Diffusion coefficient of an exclusion process with neighbour-dependent hopping

Each site of an infinite chain is empty (0) or holds a particle (1). Strings of adjacent sites change at these rates:
0100 ⇌ 0010: 1 both ways
1100 ⇌ 1010: 4 both ways
1101 ⇌ 1011: 1 both ways
In equilibrium the sites are independent, and 0, 1 have probabilities 1/4, 3/4. Particles are conserved, so there is no gap: if nothing else is conserved, hydrodynamics predicts that a wave of small wave number k relaxes at the rate Dk². Bound the Green–Kubo coefficient D.

Bounds are rounded outwards (lower ones down, upper ones up). Percentages come from the printed bounds, and the one after “at least” is rounded down.

The density is 3/4, and the particle number's variance per site is χ = 3/16. By the Varadhan–Spohn formula, Dχ is the infimum of ΣPc(d + δG)². The sum is over the forward moves, of probability P, rate c and particle displacement d, and δG is the change in any weighted count G of local patterns. G = 0 gives Dχ ≤ (3/256) + (9/256)(4) + (27/256) = 33/128, so D ≤ 11/8.

Upper bounds. Let N count a pattern, with * for any site. Scaling one count optimally removes b²/A, where b = ΣPc·d·δG and A = ΣPc·δG². For G = N(11), the flux Pc splits by (d, δG) as (1, −1): 9/64, (1, 0): 15/128. The best distinct gains from a pattern of up to 4 sites that contains no 0, alone or less its mirror image:
G | b | A | D ≤
N(11) | −9/64 | 9/64 | 0.6250
N(1*1) | 9/64 | 243/1024 | 0.9306
N(111) | −27/256 | 297/2048 | 0.9660
N(11*1) | 27/2048 | 567/8192 | 1.362
N(1111) | −81/1024 | 0.1310 | 1.121
N(1*11) − N(11*1) | −27/1024 | 0.09723 | 1.337
Together, N(11) and N(1*11) − N(11*1) have A = [[2304,864], [864,1593]]/16384 and b = (−9/64, −27/1024). The weights −A⁻¹b = (53/47, −16/47) remove b·A⁻¹b, and give D ≤ 0.5772.

Lower bounds. Take other reversible rates a, of either sign, on the same moves, such that forward minus backward rates in a window equal h(window less its last site) − h(window less its first). Then ΣPa·δG = 0 for every G, and Cauchy–Schwarz gives Dχ ≥ (ΣPad)²/Σ(Pa²/c).
With each rule padded to 4 sites, take a = −1 for 0100→0010, 1 for 1101→1011, and otherwise 0. Then h = −[*1*] + [*11] − [1*1] + [11*], where brackets test a pattern. So Dχ ≥ (3/32)²/(15/128), and D ≥ 2/5.

Optimizing over all patterns, or all such rates, within a window:
sites | independent choices of a | D ≥ | D ≤ | seconds
2 | – | – | 0.6250 | <0.01
3 | – | – | 0.6250 | <0.01
4 | 1 | 0.4000 | 0.5453 | <0.01
5 | – | – | 0.5357 | 0.01
6 | 1 | 0.4000 | 0.5102 | 0.02
7 | – | – | 0.5029 | 0.1
8 | 3 | 0.4417 | 0.4939 | 0.6
10 | 11 | 0.4453 | – | 1

So 0.4453 ≤ D ≤ 0.4939, a width of 9.8% of the upper bound. The uncorrelated estimate G = 0 is too high by at least 178%. With the same rates at other densities (a on 8 sites, G on 7):
density | bound from G = 0 | D ≥ | D ≤
1/4 | 1.375 | 0.4417 | 0.5029
1/2 | 1.500 | none | 0.2517
9/10 | 1.180 | 0.7932 | 0.7971
27/28 | 1.069 | 0.9279 | 0.9282